A Robin wall in a quartic potential

(a) A particle on x > 0, with ψ′(0) = (1/2)ψ(0), has H = −d²/dx² + V with V = x⁴ − x²/4 − x/4 (ħ²/2m = 1). Enclose its lowest energy E₀.
(b) As in (a), with V = x⁴ − x² − x/4.

Bounds are rounded outwards (lower ones down, upper ones up). Gaps and percentages come from the rounded numbers as printed.

(a) The energy is ∫(ψ′² + Vψ²) + (1/2)ψ(0)². Completing the square with any W gives ∫((ψ′ + Wψ)² + Uψ²), with U = V + W′ − W², plus a boundary term. The boundary term is (W(0) + 1/2)ψ(0)², so W(0) = −1/2 gives E₀ ≥ inf U.

With W = ax − 1/2, inf U is largest near a = 1.33. For W = 4x/3 − 1/2, U = x⁴ − x²/4 − x/4 + 4/3 − (16x²/9 − 4x/3 + 1/4), and
  U − 21/20 = x⁴ − 73x²/36 + 13x/12 + 1/30 = x(x − 5/6)²(x + 5/3) + (1/18)(x − 2/3)² + 7/810 ≥ 0
so E₀ ≥ 21/20 = 1.05.

Upper bound. In this form of the energy a trial state needs no condition at 0. Take ψ = (1 + 3x)φ with φ = e^(−2x), so that ψ′/φ = 1 − 6x. Averaging over the normalized φ², ⟨xⁿ⁺¹⟩/⟨xⁿ⟩ = (n + 1)/4, so ⟨x⟩ = 1/4, ⟨x²⟩ = 1/8, ⟨x³⟩ = 3/32, ⟨x⁴⟩ = 3/32, ⟨x⁵⟩ = 15/128 and ⟨x⁶⟩ = 45/256. Then
  norm = ⟨9x² + 6x + 1⟩ = 9/8 + 3/2 + 1 = 29/8
  kinetic = ⟨36x² − 12x + 1⟩ = 9/2 − 3 + 1 = 5/2
  potential = ⟨9x⁶ + 6x⁵ − 5x⁴/4 − 15x³/4 − 7x²/4 − x/4⟩ = 405/256 + 45/64 − 15/128 − 45/128 − 7/32 − 1/16 = 393/256
Also ψ(0)²/∫φ² = 4, so E₀ ≤ (5/2 + 393/256 + 2)/(29/8) = 1545/928 < 1.67.

Take ψ = (1 + 3x + 9x²)φ with φ = e^(−3x), so that ψ′/φ = 9x − 27x². Averaging over the normalized φ², ⟨xⁿ⁺¹⟩/⟨xⁿ⟩ = (n + 1)/6, so ⟨x⟩ = 1/6, ⟨x²⟩ = 1/18, ⟨x³⟩ = 1/36, ⟨x⁴⟩ = 1/54, ⟨x⁵⟩ = 5/324, ⟨x⁶⟩ = 5/324, ⟨x⁷⟩ = 35/1944 and ⟨x⁸⟩ = 35/1458. Then
  norm = ⟨81x⁴ + 54x³ + 27x² + 6x + 1⟩ = 3/2 + 3/2 + 3/2 + 1 + 1 = 13/2
  kinetic = ⟨729x⁴ − 486x³ + 81x²⟩ = 27/2 − 27/2 + 9/2 = 9/2
  potential = ⟨81x⁸ + 54x⁷ + 27x⁶/4 − 111x⁵/4 − 77x⁴/4 − 33x³/4 − 7x²/4 − x/4⟩ = 35/18 + 35/36 + 5/48 − 185/432 − 77/216 − 11/48 − 7/72 − 1/24 = 269/144
Also ψ(0)²/∫φ² = 6, so E₀ ≤ (9/2 + 269/144 + 3)/(13/2) = 1349/936 < 1.45.

So 1.05 ≤ E₀ ≤ 1.45, a gap of 27% of the zero-point energy (1.47). Numerically (uncertified) E₀ ≈ 1.342. On the same scale the lower bound misses it by 20%, and the upper bounds 1.67 and 1.45 by 22% and 7.3%.

(b) The boundary term is (W(0) + 1/2)ψ(0)², so W(0) = −1/2 gives E₀ ≥ inf U.

With W = ax − 1/2, inf U is largest near a = 1.10. For W = x − 1/2, U = x⁴ − x² − x/4 + 1 − (x² − x + 1/4), and
  U − 9/20 = x⁴ − 2x² + 3x/4 + 3/10 = x(x − 7/8)²(x + 7/4) + (19/64)(x − 1)² + x/256 + 1/320 ≥ 0
so E₀ ≥ 9/20 = 0.45.

With W = −1/2 + ax + bx², inf U is largest near a = 0.978 and b = 0.340. For W = −1/2 + 19x/20 + 2x²/5, U = x⁴ − x² − x/4 + 4x/5 + 19/20 − (4x⁴/25 + 19x³/25 + 201x²/400 − 19x/20 + 1/4), and
  U − 2/3 = x(x − 7/6)²(21x/25 + 6/5) + (2/15)(x − 1/2)² + x²/48 ≥ 0
so E₀ ≥ 2/3 > 0.66.

Upper bound. Take ψ = (1 + 3x)φ with φ = e^(−2x), so that ψ′/φ = 1 − 6x. Averaging over the normalized φ², ⟨xⁿ⁺¹⟩/⟨xⁿ⟩ = (n + 1)/4, so ⟨x⟩ = 1/4, ⟨x²⟩ = 1/8, ⟨x³⟩ = 3/32, ⟨x⁴⟩ = 3/32, ⟨x⁵⟩ = 15/128 and ⟨x⁶⟩ = 45/256. Then
  norm = ⟨9x² + 6x + 1⟩ = 9/8 + 3/2 + 1 = 29/8
  kinetic = ⟨36x² − 12x + 1⟩ = 9/2 − 3 + 1 = 5/2
  potential = ⟨9x⁶ + 6x⁵ − 8x⁴ − 33x³/4 − 5x²/2 − x/4⟩ = 405/256 + 45/64 − 3/4 − 99/128 − 5/16 − 1/16 = 99/256
Also ψ(0)²/∫φ² = 4, so E₀ ≤ (5/2 + 99/256 + 2)/(29/8) = 1251/928 < 1.35.

Take ψ = (1 + 3x + 11x²)φ with φ = e^(−3x), so that ψ′/φ = 13x − 33x². Averaging over the normalized φ², ⟨xⁿ⁺¹⟩/⟨xⁿ⟩ = (n + 1)/6, so ⟨x⟩ = 1/6, ⟨x²⟩ = 1/18, ⟨x³⟩ = 1/36, ⟨x⁴⟩ = 1/54, ⟨x⁵⟩ = 5/324, ⟨x⁶⟩ = 5/324, ⟨x⁷⟩ = 35/1944 and ⟨x⁸⟩ = 35/1458. Then
  norm = ⟨121x⁴ + 66x³ + 31x² + 6x + 1⟩ = 121/54 + 11/6 + 31/18 + 1 + 1 = 421/54
  kinetic = ⟨1089x⁴ − 858x³ + 169x²⟩ = 121/6 − 143/6 + 169/18 = 103/18
  potential = ⟨121x⁸ + 66x⁷ − 90x⁶ − 361x⁵/4 − 93x⁴/2 − 55x³/4 − 5x²/2 − x/4⟩ = 4235/1458 + 385/324 − 25/18 − 1805/1296 − 31/36 − 55/144 − 5/36 − 1/24 = −655/5832
Also ψ(0)²/∫φ² = 6, so E₀ ≤ (103/18 − 655/5832 + 3)/(421/54) = 50213/45468 < 1.11.

So 0.66 ≤ E₀ ≤ 1.11, a gap of 32% of the zero-point energy (1.39). Numerically (uncertified) E₀ ≈ 0.956. On the same scale the lower bounds 0.45 and 0.66 miss it by 36% and 21%, and the upper bounds 1.35 and 1.11 by 28% and 11%.